First stop band for sound in a laminate of four layers

Longitudinal waves cross an infinite laminate of period 1, obeying −(p u′)′ = λ w u with λ = (2πν)². Its layers have thicknesses d = 0.2, 0.2, 0.5 and 0.1, moduli p = 10, 10, 10 and 10, and densities w = 3, 8, 3 and 1.5. Bound the frequencies ν₁ and ν₂ at the edges of the first gap.

Bounds are rounded outwards (lower ones down, upper ones up). Percentages come from the printed numbers, and those after “at least” are rounded down.

The edges are the two lowest antiperiodic eigenvalues λⱼ = 1/xⱼ, and by Hadamard's theorem the period's transfer matrix has (2 + tr T)/4 = Π(1 − λxⱼ). A layer with r = d/p, m = wd and φ² = λrm multiplies (u, pu′) by [[cos φ, r sin φ/φ], [−λm sin φ/φ, cos φ]]. The running product T is a power series with exact rational coefficients, shown here cut short and rounded:

through layer | r | m | T₁₁ | T₁₂ | T₂₁ | T₂₂
1 | 0.02 | 0.6 | 1 − 0.006λ + 0.000006λ² | 0.02 − 0.00004λ | −0.6λ + 0.0012λ² | 1 − 0.006λ + 0.000006λ²
2 | 0.02 | 1.6 | 1 − 0.034λ + 0.00023267λ² | 0.04 − 0.00058667λ | −2.2λ + 0.028933λ² | 1 − 0.054λ + 0.00037933λ²
3 | 0.05 | 1.5 | 1 − 0.1815λ + 0.0045637λ² | 0.09 − 0.0054117λ | −3.7λ + 0.18118λ² | 1 − 0.1515λ + 0.0042687λ²
4 | 0.01 | 0.15 | 1 − 0.21925λ + 0.0065210λ² | 0.1 − 0.0069967λ | −3.85λ + 0.21122λ² | 1 − 0.16575λ + 0.0051976λ²

The full, unrounded product has
(2 + tr T)/4 ≈ 1 − 0.09625 λ + 0.002929641 λ² − 3.539651×10⁻⁵ λ³ + 2.288350×10⁻⁷ λ⁴ − 9.201890×10⁻¹⁰ λ⁵ + …

The xⱼ are the Green's operator's eigenvalues, all positive, and Newton's identities give its traces sₙ = Σ xⱼⁿ:
s₁ = Σr Σm/4 = 0.1×3.85/4 = 0.09625
s₂ ≈ 0.09625 s₁ − 0.002929641 × 2 ≈ 0.003404781
s₃ ≈ 0.09625 s₂ − 0.002929641 s₁ + 3.539651×10⁻⁵ × 3 ≈ 0.0001519218
s₄ ≈ 0.09625 s₃ − 0.002929641 s₂ + 3.539651×10⁻⁵ s₁ − 2.288350×10⁻⁷ × 4 ≈ 7.139261×10⁻⁶
s₅ ≈ 0.09625 s₄ − 0.002929641 s₃ + 3.539651×10⁻⁵ s₂ − 2.288350×10⁻⁷ s₁ + 9.201890×10⁻¹⁰ × 5 ≈ 3.451705×10⁻⁷

Since x₁ ≤ s₁, ν₁ ≥ 0.513 (Lyapunov, Krein). The ratio sₙ/sₙ₋₁ bounds x₁ from below, being a weighted mean of the xⱼ. Likewise the roots of (s₃ − xs₂)(s₅ − xs₄) = (s₄ − xs₃)² are Ritz values, and bound x₁ and x₂ from below. From these s₂ to s₅, x² − 0.0738321x + 0.00119757 ≈ 0, so x₁ ≥ 0.049770 and x₂ ≥ 0.0240. Each leaves less of s₅ for the other: x₁⁵ + x₂⁵ ≤ s₅, with x₂ ≤ x₁, gives x₁ ≤ 0.050767 and x₂ ≤ 0.0332. The exact traces confirm all four. Without rounding, in terms of ν = 1/(2π√x), and ending at other traces, against a true gap of about 0.23065 (uncertified, from the roots of 2 + tr T):

last trace | ν₁ | ν₂ | share of the gap proved
1 | ≥ 0.513 | ≥ 0.725 | none
2 | [0.658, 0.847] | ≥ 0.783 | none
3 | [0.688, 0.754] | ≥ 0.797 | 18.6%
4 | [0.700, 0.730] | [0.819, 1.725] | 38.6%
5 | [0.7063, 0.7135] | [0.874, 1.027] | 69.6%
6 | [0.70856, 0.70927] | [0.923, 0.951] | 92.7%
7 | [0.708802, 0.708861] | [0.9370, 0.9410] | 98.9%
8 | [0.7088223, 0.7088271] | [0.93912, 0.93969] | 99.8%
9 | [0.7088240, 0.7088244] | [0.939423, 0.939503] | 99.98%

Nine traces take 27 ms and forbid 0.7088244 < ν < 0.939423, a band 28% as wide as its central frequency. By their upper bounds, the two edges supply at least 52% and 29% of s₁, and 84% and 15% of s₃. The travel time is Σ√(rm) ≈ 0.1095 + 0.1789 + 0.2739 + 0.03873, so Bragg's condition gives ν ≈ 0.832, inside the gap.